A moment hierarchy for spins 1 on a triangulated polyhedron with 18 vertices

All 18 sites have spin s = 1. H = Σ J Sᵢ·Sⱼ over 48 bonds:
J = 1 on the path 1–2–…–18, 1–3, 1–5, 1–6, 2–4, 2–6, 3–5, 4–6, 4–8, 4–9, 5–7, 5–9, 6–8, 7–9, 7–11, 7–12, 8–10, 8–12, 9–11, 10–12, 10–14, 10–17, 11–13, 11–14, 12–17, 13–15, 13–16, 13–17, 14–17, 14–18, 15–18, 16–18
It has 3.9×10⁸ states and 12 site symmetries. Enclose its ground-state energy E₀.

Bounds are rounded outwards (lower ones down, upper ones up). Gaps and percentages come from the printed bounds.

Luttinger–Tisza. As a matrix, J + diag(μ) ⪰ 0 for μ = 2 on {1,2,3,15,16,18} and 3 on {4…14,17}. Then H + ½Σ μSᵢ² is a sum of squares, and E₀ ≥ −½Σ μ s(s+1) = −½(6×2×2 + 12×3×2) ≥ −48.000. With s² instead, unentangled states have ⟨H⟩ ≥ −24.000.

Or split H into solvable pieces and their symmetry images, and add up the minima. S(A) sums the spins on the sites A:
  0.5 S(1,2,6)² ≥ 0; likewise S(1,3,5)², S(2,3,4)², S(13,15,16)², S(14,15,18)² and S(16,17,18)²
  0.5 S(4,5,9)² ≥ 0; likewise S(4,6,8)², S(5,6,7)², S(10,14,17)², S(11,13,14)² and S(12,13,17)²
  0.25 S(7,8,9)² ≥ 0; likewise S(10,11,12)²
  0.25 S(7,8,12)² ≥ 0; likewise S(7,9,11)², S(7,11,12)², S(8,9,10)², S(8,10,12)² and S(9,10,11)²
Pairs in several pieces get their full J: 2×0.5 = 1 on 7–8, 7–11 (and pairs equivalent by symmetry). Subtract the squares' s(s+1) terms, 24×2 = 48. So E₀ ≥ −48.

From above, couple spins of sizes a and b to c (a ⊗ b → c), step by step. In a coupled state Sᵢ acts as gᵢS(A) (projection theorem), with g = 1 at first. Joining A to B adds the energy K times the product S(A)·S(B), where K = Σ J gᵢgⱼ over the bonds between them:
  Align S(1,4,7) to 3: g = 1/3.
  Align S(2,5,8) to 3: g = 1/3.
  Align S(3,6) to 2: g = 1/2.
  Align S(9,12) to 2: g = 1/2.
  Align S(10,13,18) to 3: g = 1/3.
  Align S(11,15,17) to 3: g = 1/3.
  Align S(14,16) to 2: g = 1/2.
  S(10,13,18) with S(11,15,17), 3 ⊗ 3 → 3: product (12 − 12 − 12)/2 = −6, K = 7×1×(1/3)×(1/3) = 7/9, energy −14/3; g scales by 1/2 and 1/2.
  S(10,11,13,15,17,18) with S(14,16), 3 ⊗ 2 → 1: product (2 − 12 − 6)/2 = −8, K = 10×1×(1/6)×(1/2) = 5/6, energy −20/3; g scales by (12 − 8)/2 = 2 and −1.
  S(9,12) with S(10,11,13…18), 2 ⊗ 1 → 1: product (2 − 6 − 2)/2 = −3, K = 6×1×(1/3)×(1/2) = 1, energy −3; g scales by (6 − 3)/2 = 3/2 and −1/2.
  S(3,6) with S(9…18), 2 ⊗ 1 → 3: product (12 − 6 − 2)/2 = 2, K = 0, energy 0; g scales by (6 + 2)/12 = 2/3 and 1/3.
  S(1,4,7) with S(2,5,8), 3 ⊗ 3 → 3: product (12 − 12 − 12)/2 = −6, K = 7×1×(1/3)×(1/3) = 7/9, energy −14/3; g scales by 1/2 and 1/2.
  S(1,2,4,5,7,8) with S(3,6,9…18), 3 ⊗ 3 → 0: product (0 − 12 − 12)/2 = −12, K = 10×1×(1/6)×(1/3) + 6×1×(1/6)×(1/4) + 2×1×(−1/18)×(1/6) = 85/108, energy −85/9.
So E₀ ≤ −2×14/3 − 20/3 − 3 − 85/9 = −256/9, with S = 0.

Matrix-product states of spin 0 keeping 10, 30, 100 and 300 multiplets (7 s) certify E₀ ≤ −31.070, −31.319, −31.329 and −31.329. From below, minimize ⟨H⟩ over moments that obey ⟨O†O⟩ ≥ 0 for O in a growing span of operators, and two commutator conditions that any ground state meets. Quadratics are Sᵢ·Sⱼ, Sᵢ×Sⱼ and the symmetric traceless tensors SᵢᵃSⱼᵇ (also with i = j). Gaps are relative to the best trial energy, −31.329:
  the identity and the 18 spins, which is Luttinger–Tisza with the best μ (21 moments, <0.1 s): E₀ ≥ −48.000, gap 53%
  + quadratics on the 48 bonds (366 moments, 0.3 s): E₀ ≥ −33.285, gap 6.2%
  + quadratics on 99 pairs within distance 2 (892 moments, 1 s): E₀ ≥ −32.223, gap 2.9%
  + quadratics on all 153 pairs (1116 moments, 4 s): E₀ ≥ −32.183, gap 2.7%
  + ⟨[H, Sᵢ·Sⱼ×Sₖ]⟩ = 0 (1116 moments, 3 s): E₀ ≥ −32.176, gap 2.7%
  + ⟨[O†, [H, O]]⟩ ≥ 0 (1116 moments, 12 s): E₀ ≥ −32.042, gap 2.3%
So −1.7802 ≤ E₀/18 ≤ −1.7405. Entanglement gains at least −24 + 31.329 = 7.329, and the enclosure's width, 0.713, is 9.7% of that.

The quadratics gain 15.817 in reaching −32.183. That bound falls to −33.736 (10% of the gain lost) without Sᵢ·Sⱼ, falls to −40.057 (50% of the gain lost) without Sᵢ×Sⱼ and barely changes without the tensors.

Uncertified mean ⟨Sᵢ·Sⱼ⟩ in the last relaxation (trial state in brackets), for 72 of the 153 pairs:
  distance 1: −0.764 (−0.756) on 6 pairs like 1–2, −0.699 (−0.677) on 12 pairs like 1–5, −0.596 (−0.626) on 6 pairs like 4–5, −0.649 (−0.610) on 12 pairs like 4–8, −0.615 (−0.640) on 6 pairs like 7–8, −0.669 (−0.626) on 6 pairs like 7–11
  distance 2: 0.952 (0.957) on 6 pairs like 1–4
  distance 3: 0.639 (0.630) on 6 pairs like 1–10
  distance 4: 0.555 (0.521) on 6 pairs like 1–13
  distance 5: −0.263 (−0.251) on 6 pairs like 1–15
The pieces' gap of 53% arises as the trial state's unrounded correlations give 0.5 S(1,2,6)² ≈ 0.89 against 0, 0.5 S(4,5,9)² ≈ 1.2 against 0, 0.25 S(7,8,9)² ≈ 0.54 against 0 and 0.25 S(7,8,12)² ≈ 0.55 against 0.

With ⟨H⟩ at most the trial energy, quadratics and commutators certify that in any ground state ⟨Sᵢ·Sⱼ⟩, averaged over the 12 pairs like 4–8, is in [−0.804, −0.493], out of [−2, 1]. Likewise S(S+1) ≤ 3.7, so the total spin is at most 1.